Bounds on the pair-binding energy of a 2×6 ladder in the attractive Hubbard model

The 12 sites have one orbital each, and the 16 bonds are 1–2–3–4–5–6, 7–8–9–10–11–12, 1–7, 2–8, 3–9, 4–10, 5–11 and 6–12. The Hamiltonian is H = −t Σ hᵢⱼ + U Σ nᵢ↑nᵢ↓, where hᵢⱼ = Σσ (c†ᵢσ cⱼσ + h.c.) hops along a bond. Here t = 1 and U = −2, so energies are in units of t.

E(N) is the lowest energy of this finite lattice model with N electrons and any spin. We bound Δ = E(10) + E(8) − 2E(9).

Bounds are rounded outwards (lower ones down, upper ones up). Differences and percentages come from the printed numbers.

The one-electron levels are ±2.802, ±2.247, ±1.445, ±0.802, ±0.555 and ±0.247, so nine free electrons leave an open shell, with one in the orbital at −0.555. Site by site, the frontier orbital is (0.37, −0.16, −0.30, 0.30, 0.16, −0.37, 0.37, −0.16, −0.30, 0.30, 0.16, −0.37) at −0.555.

energy | N = 8 | N = 9 | N = 10 | second difference
free electrons | −14.592 | −15.147 | −15.702 | 0.000
least interaction energy | −8 | −8 | −10 | −2
best determinant found (upper bounds) | −17.356 | −18.533 | −19.967 | −0.257
Lanczos vector (upper bounds) | −18.040 | −19.170 | −20.763 | −0.463

The Lanczos vectors have spins 0, 1/2 and 0. To prove Δ < 0, a lower bound on E(9) must exceed the mean of its neighbours' upper bounds, −19.4015. For each N we minimize ⟨H⟩ over moments for which ⟨A†B⟩ is a positive semidefinite matrix and ⟨A†(Σnᵢ − N)⟩ = 0, averaging over the four permutations of the sites that preserve H, and verify the dual solution in interval arithmetic. For N = 9 every multiplet has a member with total Sᶻ = ½, so that is fixed too. Rung 0 draws A and B from 1, cᵢσ, nᵢ, nᵢ↑nᵢ↓, cᵢ↑cᵢ↓ and the spins Sᵢ, and each later rung adds a family, all together with adjoints, spin-rotated images and i ↔ j.

rung | added | most moments | seconds | E(8) ≥ | E(9) ≥ | E(10) ≥ | Δ ≥ | Δ ≤
0 | – | 255 | 0.2 | −22.592 | −23.147 | −25.702 | −9.954 | 7.491
1 | nᵢ↓cᵢ↑ on the 12 sites | 363 | 0.3 | −18.755 | −20.046 | −21.546 | −1.961 | 1.289
2 | c†ⱼ↓cᵢ↑cᵢ↓ on the 16 bonds | 915 | 1.4 | −18.701 | −19.973 | −21.500 | −1.861 | 1.143
3 | nᵢcⱼ↑ on the 16 bonds | 1847 | 7.0 | −18.382 | −19.626 | −21.152 | −1.194 | 0.449
4 | c†ᵢσ cⱼσ′ and cᵢσ cⱼσ′ on the 16 bonds | 2683 | 15 | −18.379 | −19.623 | −21.145 | −1.184 | 0.443
5 | c†ₖ↓cᵢ↑cᵢ↓ on the 18 pairs i, k two bonds apart | 4080 | 40 | −18.318 | −19.548 | −21.085 | −1.063 | 0.293

No rung decides the sign of Δ, which the trial states put at −0.463. The last brackets on the three energies are 0.278, 0.378 and 0.322 wide, which makes that on Δ 1.356 wide, or 293% of the trial states' |Δ|.

Rung 4 gives these bounds when it is told less about the sector. With only the mean number fixed, it admits an equal mixture of 8 and 10 electrons, so no list of operators could prove Δ < 0.

rung 4 with | E(8) ≥ | E(9) ≥ | E(10) ≥ | Δ ≥ | Δ ≤
no condition on Sᶻ | −18.379 | −19.816 | −21.145 | −1.184 | 0.829
only ⟨Σnᵢ⟩ = N | −18.379 | −19.816 | −21.145 | −1.184 | 0.829

These are some of the last rung's uncertified moments, with the symmetry-averaged trial states' in brackets.

moment | N = 8 | N = 9 | N = 10
⟨n₁⟩ | 0.595 (0.548) | 0.701 (0.675) | 0.807 (0.820)
⟨n₂⟩ | 0.655 (0.660) | 0.713 (0.676) | 0.763 (0.714)
⟨n₃⟩ | 0.750 (0.791) | 0.835 (0.899) | 0.930 (0.966)
Σ⟨nᵢ↑nᵢ↓⟩ | 2.260 (2.122) | 2.606 (2.356) | 3.144 (2.982)

Around other electron numbers, rung 3 gives:

N | E(N) ≥ | E(N) ≤ | Δ ≥ | trial Δ | Δ ≤
5 | −12.961 | −12.863 | – | – | –
6 | −15.149 | −14.992 | 0.424 | 0.825 | 1.139
7 | −16.599 | −16.296 | −0.939 | −0.440 | 0.166
8 | −18.382 | −18.040 | −0.145 | 0.614 | 1.298
9 | −19.626 | −19.170 | −1.194 | −0.463 | 0.449
10 | −21.152 | −20.763 | −0.254 | 0.641 | 1.419
11 | −22.154 | −21.715 | −1.176 | −0.436 | 0.442
12 | −23.454 | −23.103 | −0.102 | 0.776 | 1.478
13 | −24.154 | −23.715 | – | – | –